A particle in a polyiamond of 24 triangles

·· ·· ·· ▲A ▼B ▲C ·· ·· ··
▲D ▼E ▲F ▼G ▲H ▼I ▲J ·· ··
▼K ▲L ▼M ▲N ▼O ▲P ▼Q ▲R ▼S
·· ·· ▲T ▼U ▲V ▼W ·· ▼X ··

These equilateral triangles of side 1 are joined along their common edges. Bound the lowest eigenvalue λ₁ of the continuum −∇² with hard walls. Is the uncorrected Crouzeix–Raviart level a lower bound?

Bounds are rounded outwards (lower ones down, upper ones up), and the tabulated levels μ are rounded down. Gaps and percentages come from the printed numbers.

The area is 6√3, so Faber–Krahn gives λ₁ ≥ 1.748. Along the three lattice directions, chord lengths ℓ are at most (4, 4, 4) in I; (5, 4, 3) in N, O and Q; (4, 4, 3) in H and J. Each chord costs at least π²/ℓ², |∇ψ|² is 2/3 of the three squared derivatives' sum, and no triangle, listed or not, has a smaller Σ1/ℓ² than the first, so λ₁ ≥ (2π²/3)(1/16 + 1/16 + 1/16) ≥ 1.233.

Crouzeix–Raviart functions are linear on each triangle and match only at edge midpoints. Their lowest level μ obeys μu = 16u − 4s, where s sums u over the other edges of an edge's two triangles. By Collatz–Wielandt, the largest s/u for any positive u on the 28 inner edges bounds μ from below:

edge | u | s | s/u ≤
AB | 20 | 50 + 18 = 68 | 3.400
AG | 50 | 20 + 71 + 84 = 175 | 3.500
BC | 18 | 20 + 40 = 60 | 3.334
CI | 40 | 18 + 76 + 45 = 139 | 3.475
DE | 16 | 10 + 45 = 55 | 3.438
DK | 10 | 16 + 17 = 33 | 3.300
EF | 45 | 16 + 71 + 70 = 157 | 3.489
FG | 71 | 50 + 45 + 70 + 84 = 249 | 3.508
FM | 70 | 45 + 71 + 48 + 81 = 245 | 3.500
GH | 84 | 50 + 71 + 76 + 98 = 295 | 3.512
HI | 76 | 40 + 84 + 98 + 45 = 267 | 3.514
HO | 98 | 84 + 76 + 96 + 88 = 344 | 3.511
IJ | 45 | 40 + 76 + 42 = 158 | 3.512
JQ | 42 | 45 + 63 + 39 = 147 | 3.500
KL | 17 | 10 + 48 = 58 | 3.412
LM | 48 | 70 + 17 + 81 = 168 | 3.500
MN | 81 | 70 + 48 + 96 + 70 = 284 | 3.507
NO | 96 | 98 + 81 + 70 + 88 = 337 | 3.511
NU | 70 | 81 + 96 + 31 + 36 = 244 | 3.486
OP | 88 | 98 + 96 + 63 + 51 = 308 | 3.500
PQ | 63 | 42 + 88 + 51 + 39 = 220 | 3.493
PW | 51 | 88 + 63 + 25 = 176 | 3.451
QR | 39 | 42 + 63 + 16 + 16 = 137 | 3.513
RS | 16 | 39 + 16 = 55 | 3.438
RX | 16 | 39 + 16 = 55 | 3.438
TU | 31 | 70 + 36 = 106 | 3.420
UV | 36 | 70 + 31 + 25 = 126 | 3.500
VW | 25 | 51 + 36 = 87 | 3.480

So μ ≥ 16 − 4×267/76 = 37/19, from HI. Liu's bound 1/λ₁ ≤ 1/μ + (0.1893h)² allows for what such functions miss on triangles of side h. With h = 1 it gives λ₁ ≥ 1.820. From above, take a continuous piecewise linear ψ with these values on the lattice with h = 1/2, where dots lie on the wall:

                 ·   ·   ·
               ·   5   5   ·
     ·   ·   ·   9  12   8   ·
   ·   3   7  13  17  16   9   ·
 ·   3   7  13  18  20  16   8   ·   ·   ·
   ·   3   7  13  18  17  10   4   1   ·
     ·   ·   ·  10  13   9   ·   1   ·
           ·   3   6   5   ·   ·   ·
         ·   ·   ·   ·   ·       ·

With Σψ² = 3841 and Σψψ′ = 9807 over neighbouring pairs, λ₁ ≤ 32(11523 − 9807)/(11523 + 9807) ≤ 2.575. On finer meshes, the same two methods give:

h | edges | μ | lower | upper | gap/upper | time
1/2 | 128 | 2.213 | 2.169 | 2.566 | 15% | 20 ms
1/4 | 544 | 2.2978 | 2.286 | 2.426 | 5.8% | 30 ms
1/8 | 2240 | 2.33124 | 2.3282 | 2.3799 | 2.2% | 70 ms
1/16 | 9088 | 2.3445 | 2.3437 | 2.3638 | 0.85% | 0.6 s (also bounding λ₂ to λ₅)

Given λ₂ ≥ 5.29 from the last mesh, Lehmann–Goerisch with 2129 quartic functions narrows this to 2.353620 ≤ λ₁ ≤ 2.353699.

At h = 1, μ ≈ 2.004. With λ₁ ≈ 2.3537, and from h = 1 to 1/16, μ/λ₁ − 1 is −15%, −6.0%, −2.4%, −0.95% and −0.39%. So μ isn't seen to exceed λ₁ on these meshes, though only Liu's term guarantees a bound. That term accounts for 24% of the slack at h = 1/2 and 8.0% at 1/16.